Weighted clusters for the spin-1 bilinear-biquadratic model on the J₁–J₂ hyperoctagon lattice, J = (1, 0.3), b = −0.5

Spins 1 sit on the infinite J₁–J₂ hyperoctagon lattice. Its 3D cell has four sites (A1 to A4), and A2(0,1,0) is A2 shifted by (0,1,0) cells. Each cell's 18 bonds form two symmetry classes:
class 1, J₁ = 1: A1–A2(0,1,0), A1–A3(0,0,−1), A1–A4, A2–A3(1,0,0), A2–A4, A3–A4 (first neighbours, making a connected net)
class 2, J₂ = 0.3: A1–A2, A1–A2(−1,0,−1), A1–A3, A1–A3(1,1,0), A1–A4(0,1,0), A1–A4(0,0,−1), A2–A3, A2–A3(0,−1,−1), A2–A4(1,0,0), A2–A4(0,−1,0), A3–A4(−1,0,0), A3–A4(0,0,1) (second neighbours, making separate nets)
H = Σ J [Sᵢ·Sⱼ + b (Sᵢ·Sⱼ)²] counts each bond once, with b = −0.5 and ħ = 1. Bound the ground-state energy per site, e.

Bounds are rounded outwards (lower ones down, upper ones up), and a tiny safety margin can shift even round values. Gaps and percentages come from the printed numbers.

Let c₁, c₂ be the means of ⟨S·S⟩ over each class and q₁, q₂ those of ⟨(S·S)²⟩ over each class. Then e = 1.5 c₁ + 0.9 c₂ − 0.75 q₁ − 0.45 q₂. One bond has S·S = −2, −1, 1 at total spin 0, 1, 2, with levels −4, −1.5, 0.5 in class 1; −1.2, −0.45, 0.15 in class 2. Term by term, e ≥ −(3/2) × 4 − 3 × 1.2 = −9.6000.

Any state bounds e from above. These repeat a unit along the given cell vectors, perhaps with commuting or disjoint gates on top, so that interval arithmetic can evaluate them on the infinite lattice.
optimized unit | repeated by | e ≤
four unentangled spins | (1,0,0) (0,1,0) (0,0,1) | −2.8 + 10⁻⁶
one 8-site cluster | (1,1,0) (1,0,1) (0,1,1) | −3.3317
one 8-site cluster joined by two 3-site gates | (1,1,0) (1,0,1) (0,1,1) | −3.4741

For Anderson's cluster bound, spread one cell's total couplings, 6 for c₁, 3.6 for c₂, −3 for q₁ and −1.8 for q₂, over the matching terms in a cluster, to make an operator W. Averaged over its symmetry copies, ⟨W⟩ = 4e in the ground state, so e ≥ λ/4 for its lowest eigenvalue λ. The weights can be tuned, and other terms added with weights that cancel over equivalent places, since neither changes that average. These are six of 41 clusters tried with tuned weights, each the best trade-off of bound and simplicity in its size range, except V, picked as a weaker contrast:
I, A1 with three of its nine neighbours: A1, A4, A2(0,1,0), A3(0,0,−1)
II, a tetrahedron with one of its 18 neighbours: A1, A2, A3, A4, A1(0,−1,0)
III, a tetrahedron with three of its 18 neighbours: A1, A2, A3, A4, A1(0,−1,0), A3(1,0,0), A1(0,0,1)
IV, A1 with seven of its nine neighbours: A1, A2(0,1,0), A4, A3(0,0,−1), A2, A2(−1,0,−1), A3, A4(0,0,−1)
V, a class-2 bond with six of its 14 neighbours: A1, A2, A4, A3, A3(1,0,0), A3(0,0,−1), A3(1,1,0), A3(0,−1,−1)
VI, A1 with its nine neighbours: A1, A4, A2(0,1,0), A3(0,0,−1), A2, A3, A4(0,1,0), A4(0,0,−1), A2(−1,0,−1), A3(1,1,0)

The table has certified lower bounds on e, with the number of free weights in brackets. The gap is from a row's best bound to the best trial state's energy, relative to 1.8741, that state's depth below the infinite-temperature energy −1.6.
cluster | sites | bonds by class | equal weights | tuned weights | added pair terms | added four-site terms | gap | seconds
I | 4 | 3+3 | −4.8001 | none free | none free | none free | 71% | <0.1
II | 5 | 4+4 | −4.5828 | −4.1418 (12) | none free | −4.1408 (14) | 36% | <0.1
III | 7 | 6+7 | −4.4364 | −3.8701 (22) | −3.8678 (30) | −3.8623 (78) | 21% | 3
IV | 8 | 7+9 | −4.2175 | −3.8118 (14) | −3.8009 (18) | −3.7942 (46) | 17% | 3
V | 8 | 5+7 | −4.8380 | −3.9998 (10) | −3.9661 (16) | −3.9523 (35) | 26% | 3
VI | 10 | 9+12 | −4.1030 | −3.7679 (6) | none free | not run | 16% | 16
On VI, tuned weights close 53% of the gap from −4.1030 and added pair terms none. The 7 sites of III beat the 8 of V by 0.09.

Number the sites of VI from 1 to 10. Each row's terms share its weight evenly.
for | terms | equal weight | mean in a ground state of that W | tuned weight
c₁ | 1–2, 1–3, 1–4 | 2 | −0.290 | 4.06
c₁ | 2–5, 2–6, 3–7, 3–10, 4–8, 4–9 | 4 | −1.152 | 1.94
c₂ | 1–5, 1–6, 1–7, 1–8, 1–9, 1–10 | 1.8 | −0.188 | 2.27
c₂ | 2–3, 2–4, 3–4 | 0.9 | −0.233 | 0.58
c₂ | 5–6, 7–10, 8–9 | 0.9 | 0.370 | 0.75
q₁ | 1–2, 1–3, 1–4 | −1 | 1.968 | −1.87
q₁ | 2–5, 2–6, 3–7, 3–10, 4–8, 4–9 | −2 | 2.878 | −1.13
q₂ | 1–5, 1–6, 1–7, 1–8, 1–9, 1–10 | −0.9 | 2.035 | −1.64
q₂ | 2–3, 2–4, 3–4 | −0.45 | 1.602 | −0.83
q₂ | 5–6, 7–10, 8–9 | −0.45 | 1.630 | 0.67
Equal weights let c₁ be −1.152 on 2–5 but −0.290 on the equivalent 1–2. Tuning gives these two terms the weights 0.32 and 1.4, and both means become −0.779 in a mixture of the tuned W's lowest states. For total Sᶻ = 0, 1, 2, 3, 4, W's lowest levels are −15.0719, −15.0703, −15.0703, −14.9814, −14.8142, and no other sector goes below the least of them. With these rounded weights, interval Cholesky factorization proves W ≥ −15.0719, so e ≥ −3.7680. The table's −3.7679 comes from a separate certificate, with the weights tuned to seven decimals.

The best lower bound is the table's entry for VI with tuned weights, whose certificate isn't printed. So −3.7679 ≤ e ≤ −3.4741, which is 0.6741 to 0.9679 below the unentangled state's −2.8.
uncertified mean | optimum of cluster VI | best trial state | difference × coefficient in e
c₁ | −0.7788 | −0.7147 | 0.0962
c₂ | 0.0135 | 0.1020 | 0.0797
q₁ | 2.4758 | 2.3933 | 0.0619
q₂ | 1.6780 | 1.5531 | 0.0562
The last column adds up to 0.2940, which differs from cluster VI's gap of 0.2938 owing to rounding.

Retuning cluster IV, without added terms, at other values of b gives these bounds, beside its uncertified means:
b | e ≥ | c₁ | c₂ | q₁ | q₂
−1.1 | −7.0585 | −0.66 | −0.04 | 2.51 | 1.90
−0.9 | −5.9647 | −0.69 | −0.03 | 2.52 | 1.86
−0.7 | −4.8800 | −0.72 | −0.03 | 2.51 | 1.81
−0.3 | −2.7803 | −0.79 | −0.10 | 2.36 | 1.64
−0.1 | −1.8127 | −0.83 | −0.13 | 2.16 | 1.51
0.3 | −0.3418 | −0.81 | −0.07 | 1.33 | 1.25
Used as a trial state at another b, the original ground state has energy e + (1.5 q₁ + 0.9 q₂)(b + 0.5), which can't be below that row's bound. Since e ≤ −3.4741, b = −0.1 gives 1.5 q₁ + 0.9 q₂ ≥ (−1.8127 + 3.4741)/0.4 ≥ 4.153 and b = −1.1 gives 1.5 q₁ + 0.9 q₂ ≤ (−7.0585 + 3.4741)/(−0.6) ≤ 5.974.